Moment hierarchy for the spin-5/2 Heisenberg model on the body-centred tetragonal lattice, J = (1, 0.6)

Spins 5/2 sit on the infinite body-centred tetragonal lattice (square layers, each over the squares' centres of the last). Its 3D cell has one site (A), and A(0,0,1) is A shifted by (0,0,1) cells. Each cell's six bonds form two symmetry classes:
class 1, J₁ = 1: A–A(0,0,1), A–A(1,−1,0) (in a layer, making sheets)
class 2, J₂ = 0.6: A–A(1,0,0), A–A(0,1,0), A–A(1,0,1), A–A(0,1,1) (between layers, making a connected net)
H = Σ J Sᵢ·Sⱼ counts each bond once, with ħ = 1. Bound the ground-state energy per site, e.

Bounds and proved ranges are rounded outwards (lower ends down, upper ends up), and a tiny safety margin can shift even round values. Gaps and percentages come from the printed numbers.

Let c₁, c₂ be the means of ⟨S·S⟩ over each class. Then e = 2c₁ + 2.4 c₂. Adding angular momenta shows 4c₁ ≥ −55/2 on a four-arm star (A, A(0,0,1), A(0,0,−1), A(1,−1,0), A(−1,1,0)) and 2c₁ + 4c₂ ≥ −35/2 on a tetrahedron (A, A(1,0,0), A(0,1,0), A(0,0,−1)). Multiplying by 0.2 and 0.6 and summing gives e ≥ −16.0000.

Any state bounds e from above. These repeat a unit along the given cell vectors, perhaps with commuting or disjoint gates on top, so that interval arithmetic can evaluate them on the infinite lattice.
optimized unit | repeated by | e ≤
two unentangled spins | (1,0,0) (1,−1,1) (0,1,1) | −12.5 + 10⁻⁶
two spins with 12 commuting gates exp(−iθSᶻSᶻ), one a bond, in local axes | (1,0,0) (1,−1,1) (0,1,1) | −13.1999
two 6-site clusters | (2,0,0) (1,−2,1) (0,2,2) | −12.9138
two 6-site clusters joined by six 2-site gates | (2,0,0) (1,−2,1) (0,2,2) | −13.1167

The matrix ⟨P†Q⟩ over any list of operators is positive semidefinite in every state. A ground state averaged over symmetries keeps its energy, so entries can be equated under translations and 16 point operations, and many vanish or coincide by spin symmetries and time reversal. Optimizing over the remaining entries, or moments, is a semidefinite program, whose dual certificate is verified in interval arithmetic. The list is centred on A, with 1 included, and reach is the sum of an operator's sites' distances from the centre, in bonds. For example, with A, A(0,0,1), A(1,0,0) as sites 0 to 2, the matrix's real part, summed over components, includes
P \ Q | S₀ | S₁ | S₂ | iS₀×S₁ | iS₀×S₂
S₀ | 35/4 | c₁ | c₂ | −c₁ | −c₂
S₁ | c₁ | 35/4 | ⟨S₁·S₂⟩ | c₁ | 0
S₂ | c₂ | ⟨S₁·S₂⟩ | 35/4 | 0 | c₂
iS₀×S₁ | −c₁ | c₁ | 0 | 1225/16 − c₁ − ⟨(S₀·S₁)²⟩ | (35/4)⟨S₁·S₂⟩ − Re⟨(S₀·S₁)(S₀·S₂)⟩
iS₀×S₂ | −c₂ | 0 | c₂ | (35/4)⟨S₁·S₂⟩ − Re⟨(S₀·S₁)(S₀·S₂)⟩ | 1225/16 − c₂ − ⟨(S₀·S₂)²⟩

rung | operators added (how many) | moments | e ≥ | relative gap to −13.1999 | uncertified c₁, c₂ | seconds
1 | Sᵢ to reach 1 (13) | 8 | −17.5001 | 33% | −8.75, 0.00 | <0.1
2 | Sᵢ to reach 2 (55) | 33 | −17.5001 | 33% | −8.75, 0.00 | <0.1
3 | Sᵢ·Sⱼ on bonds to reach 2 (36) | 75 | −17.5001 | 33% | −8.75, 0.00 | <0.1
4 | Sᵢ×Sⱼ on bonds to reach 3 (120) | 363 | −13.7780 | 4.4% | −6.71, −0.15 | 0.5
5 | rank-2 SᵢSⱼ on bonds to reach 2 (36) | 363 | −13.7617 | 4.3% | −6.70, −0.15 | 0.5
6 | products of spins two steps apart to reach 2 (252) | 1216 | −13.6097* | 3.1% | −6.64, −0.14 | 3
7 | Sᵢ to reach 3 (147); Sᵢ·Sⱼ on bonds to reach 4 (216); Sᵢ×Sⱼ on bonds to reach 4 (216); rank-2 SᵢSⱼ on bonds to reach 4 (216) | 2614 | −13.5767 | 2.9% | −6.64, −0.12 | 23
Rank 2 is the symmetric traceless part of the tensor product, and pairs two steps apart get all three products. Three-spin products live on connected triples, as Sᵢ(Sⱼ·Sₖ) and Sᵢ·(Sⱼ×Sₖ). The levels of a four-arm star require 4c₁ ≥ −27.5, but rungs 1, 2 and 3 have −35.00, −35.00 and −35.00. Rung 4 has −26.84. A * marks a valid bound from a solve that stopped short. Here and below, a list inherits the bound of any list that it contains, where that is higher than its own solve gave.

Starting from rung 6's −13.6097, each group of operators is either dropped or extended by one shell, and the extensions' gains were used to choose rung 7:
operators | e ≥ if dropped | next reach (how many) | moments | e ≥ if extended
Sᵢ | −16.3495 | 3 (147) | 1268 | −13.5787*
Sᵢ·Sⱼ on bonds | −13.7049 | 3 (120) | 1477 | −13.6077
Sᵢ×Sⱼ on bonds | −13.7052 | 4 (216) | 1936 | −13.6061
rank-2 SᵢSⱼ on bonds | −13.6097 | 3 (120) | 1477 | −13.6088
products of spins two steps apart | −13.7617 | not run | – | –
three-spin products | absent | 2 (264) | 1571 | −13.5992

Rung 7 raises the −16.0000 worked out above to −13.5767, with a separate certificate that isn't printed. So −13.5767 ≤ e ≤ −13.1999, which is 0.6999 to 1.0767 below the unentangled state's −12.5. Minimizing and maximizing a mean under rung 6 and e ≤ −13.1999 bounds it too.
symmetry-averaged mean | rung 7, uncertified | best trial state | proved range
c₁ | −6.644 | −6.534 | −6.732 to −5.911
c₂ | −0.120 | −0.055 | −0.575 to 0.081 (valid, but the solve stopped short)
S·S on A–A(1,1,1) (2 steps) | −0.154 | not run | −6.573 to 6.233
S·S on A–A(1,−1,1) (2 steps) | 5.993 | not run | ≥ 4.813
S·S on A–A(2,1,1) (3 steps) | −0.031 | not run | −0.652 to 0.536
S·S on A–A(2,−1,−1) (3 steps) | −0.141 | not run | −2.642 to 0.841 (valid, but the solve stopped short)

At other values of J₂, rung 6 and a state with commuting gates, its repeating unit and angles chosen afresh for each row, give these bounds, beside the rung's uncertified means:
J₂ | e ≥ | e ≤ | relative gap | c₁ | c₂ | S·S on A–A(1,1,1)
0 | −13.4633 | −13.1403 | 2.5% | −6.73 | 0.00 | 0.00
0.2 | −13.4782 | −13.1463 | 2.5% | −6.72 | −0.04 | −0.20
0.8 | −13.7633 | −13.2558 | 3.8% | −6.46 | −0.27 | 0.10
1 | −14.2498 | −13.3452 | 6.8% | −2.37 | −2.37 | 3.10
1.4 | −23.9990 | −23.5796 | 1.8% | 5.95 | −6.41 | 6.10
The row for J₂ = 0.4 is left out, as the solver stopped short there.